Whole electrons as constraints: FSC as the C–S bond stretches, (7e, 6o)

The model geometry is Cs, with these bond lengths in Å: C–S 1.59; S–F 1.67. Angle: F–S–C 113°. From there C–S is set to r = 1.59, 3.2, 4 and 5.1 Å, the pieces moving rigidly. At each point H is the Coulomb Hamiltonian of 7 electrons in the 6 active orbitals of a ²A′ CASSCF/cc-pVDZ solution, with 12 inner orbitals (10 a′, 2 a″) kept full. This finite model is defined by its integrals in double precision, and its lower bounds say nothing about the continuum.

The active orbitals are rotated to diagonalize their Löwdin population on one side of the bond, A (C), assigned to A if that exceeds ½, and made natural within each side. At 5.1 Å, A has orbitals 1, 2, 3 and 4 of these (Cs labels):
1 (a′): C 2s
2 (a′): C 2p
3 (a′): C 2p
4 (a″): C 2pπ
5 (a″): S 3pπ
6 (a′): S 3p

E(r) is H's lowest doublet eigenvalue, in millihartree (mEh) from −534.725 hartree, and the stretching energy is E(5.1 Å) − E(1.59 Å). Do the density-matrix lower bounds share out fractions of an electron, and what does it buy to forbid that?

Energy bounds are rounded outwards (lower ones down, upper ones up). The gaps and percentages that follow come from the printed numbers, and are rounded up where marked ≤.

⟨H⟩ is linear in the one- and two-electron density matrices (the moments), so its minimum under conditions that every state obeys is a lower bound, here certified in interval arithmetic. The minimizing moments are called the optimum. With annihilators a, occupations n = a†a and their total N, ⟨B†B⟩ ≥ 0 for any linear combination B of monomials aa (D), a†a† (Q) or a†a (G). For aaa (T1) or a†aa (T2), the three-electron terms cancel in ⟨B†B + BB†⟩ ≥ 0. With S_z = S = 1/2, the sum rules are ⟨X(N↑ − 4)⟩ = ⟨X(N↓ − 3)⟩ = ⟨XS₊⟩ = 0 for X = 1 or a†a.

A count K, meaning a sum of occupations with integer coefficients, has integer eigenvalues, so ⟨(K − j)(K − j − 1)⟩ ≥ 0 for every whole j. This cut is linear in the moments. It says that if ⟨K⟩ has the fractional part f, then K's variance is at least f(1 − f), where G only asks for 0.

Full CI gives a numerically exact trial state Ψ, and a stretching energy of 121.85 mEh. Each lower bound below is followed by its gap to the trial energy, as a share of that. N_A counts the active electrons on A, and is listed by its mean and variance (rounded and uncertified).
r | E ≤ | N_A in Ψ | E ≥ by DQG | its N_A | E ≥ by DQG+T1+T2 | its N_A
1.59 Å | 0.258 | 4.442, 0.596 | −5.55 (4.8%) | 4.447, 0.572 | 0.074 (0.15%) | 4.443, 0.594
3.2 Å | 116.576 | 3.990, 0.045 | 110.00 (5.4%) | 3.997, 0.045 | 116.529 (0.039%) | 3.990, 0.045
4 Å | 121.325 | 3.999, 0.004 | 115.82 (4.5%) | 3.999, 0.004 | 121.323 (≤ 0.0017%) | 3.999, 0.004
5.1 Å | 122.108 | 4.000, 0.000 | 116.64 (4.5%) | 4.000, 0.000 | 122.107 (≤ 0.00083%) | 4.000, 0.000
At 5.1 Å neither optimum clearly breaks the cut for N_A, but other counts can still be too sharp.

At 5.1 Å, Ψ has the leading weights |211021⟩ 0.977, |011221⟩ 0.023 (digits are occupations), and the mean occupations 1.95, 1.00, 1.00, 0.05, 2.00, 1.00. The DQG optimum has 1.93, 0.99, 1.00, 0.08, 2.00, 1.00. A search over coefficients 0 and ±1 now adds, at first one at a time, cuts that are violated by over 0.001 (n with no arrow counts both spins). Each line describes the optimum under the cuts above it, only the first few are shown, and a sum marked ≈ was taken before rounding. From DQG, each line's cut is the best of up to six tried.

From DQG, where E ≥ 116.64:
K = n₂↑ + n₃↑ + n₄↑ − n₄↓ has the mean 0.835 + 0.840 + 0.051 − 0.032 ≈ 1.693 and, from its terms' variances and covariances, the variance 0.138 + 0.135 + 0.048 + 0.031 + 2(−0.026 − 0.021 + 0.001 − 0.014 + 0.000 − 0.029) ≈ 0.173, below 0.693×0.307 = 0.213 (in Ψ, 1.667 and 0.222). Imposing ⟨(K − 1)(K − 2)⟩ ≥ 0 gives E ≥ 117.32, with 12% of the gap closed.
K = n₁↓ + n₂↑ + n₃↑ + n₄↑ + n₅↑ + n₆↑ − n₁↑ − n₂↓ − n₃↓ − n₄↓ has the mean 2.682 and the variance 0.155, below 0.682×0.318 = 0.217 (in Ψ, 2.667 and 0.222). Imposing ⟨(K − 2)(K − 3)⟩ ≥ 0 gives E ≥ 118.43, with 33% of the gap closed so far.
K = N_A = n₁ + n₂ + n₃ + n₄ has the mean 4.0074 and the variance 0.0009, below 0.0074×0.9926 = 0.0073 (in Ψ, 4.0000 and 0.0001). Imposing ⟨(K − 4)(K − 5)⟩ ≥ 0 gives E ≥ 118.50, with 34% of the gap closed so far.
K = n₁↑ + n₅↓ + n₆↑ − n₁↓ has the mean 1.3198 and the variance 0.2079, below 0.3198×0.6802 = 0.2175 (in Ψ, 1.3334 and 0.2222). Imposing ⟨(K − 1)(K − 2)⟩ ≥ 0 gives E ≥ 118.55, with 35% of the gap closed so far.

At 3.2 Å, the orbitals are 1 [C 2s, a′], 2 [C 2p, a′], 3 [C 2p, a′], 4 [C 2pπ, a″], 5 [S 3pπ, a″] and 6 [S 3p, a′], with the first 4 on A. Ψ has the leading weights |211021⟩ 0.785, |210112⟩ 0.148, |210022⟩ 0.026, |011221⟩ 0.018, and the mean occupations 1.95, 1.00, 0.84, 0.20, 1.84, 1.17. The DQG optimum has 1.93, 0.97, 0.81, 0.29, 1.80, 1.20.

From DQG, where E ≥ 110.00:
K = n₁↓ + n₂↑ + n₃↑ + n₄↑ + n₅↑ + n₆↑ − n₁↑ − n₂↓ − n₃↓ − n₄↓ has the mean 2.681 and the variance 0.181, below 0.681×0.319 = 0.217 (in Ψ, 2.661 and 0.233). Imposing ⟨(K − 2)(K − 3)⟩ ≥ 0 gives E ≥ 110.37, with 5.6% of the gap closed.
K = n₂ − n₄↓ has the mean 0.896 and the variance 0.079, below 0.896×0.104 = 0.093 (in Ψ, 0.947 and 0.050). Imposing ⟨K(K − 1)⟩ ≥ 0 gives E ≥ 110.41, with 6.2% of the gap closed so far.
K = n₁↑ + n₂↓ − n₁↓ has the mean 0.111 and the variance 0.085, below 0.111×0.889 = 0.099 (in Ψ, 0.112 and 0.101). Imposing ⟨K(K − 1)⟩ ≥ 0 gives E ≥ 110.45, with 6.8% of the gap closed so far.
K = n₁↓ + n₆↓ − n₁↑ has the mean 0.751 and the variance 0.175, below 0.751×0.249 = 0.187 (in Ψ, 0.715 and 0.205). Imposing ⟨K(K − 1)⟩ ≥ 0 gives E ≥ 110.48, with 7.3% of the gap closed so far.
K = n₁↓ + n₅↓ − n₁↑ has the mean 0.929 and the variance 0.055, below 0.929×0.071 = 0.066 (in Ψ, 0.946 and 0.053). Imposing ⟨K(K − 1)⟩ ≥ 0 gives E ≥ 110.85, with 13% of the gap closed so far.

The lower bounds after up to 28 such cuts each (at most 12 a round), with the share of each gap that the cut for N_A alone closes, and that all of them close (– if the search found none violated by over 0.001 at the start, or there was no gap):
r | DQG and cuts | N_A alone | all cuts | DQG+T1+T2 and cuts | N_A alone | all cuts
1.59 Å | −5.55 (4.8%) | – | – | 0.074 (0.15%) | – | –
3.2 Å | 110.95 (4.6%) | – | 14% | 116.529 (0.039%) | – | –
4 Å | 117.69 (3.0%) | – | 34% | 121.323 (≤ 0.0017%) | – | –
5.1 Å | 118.67 (2.8%) | – | 37% | 122.107 (≤ 0.00083%) | – | –

At 5.1 Å, DQG with cuts (18 s, the whole search included) is still looser than DQG+T1+T2 without (5.3 s). In this orbital space the stretching energy is at least 116.64 − 0.258 = 116.382 mEh by DQG, and at least 122.107 − 0.258 = 121.849 by DQG+T1+T2.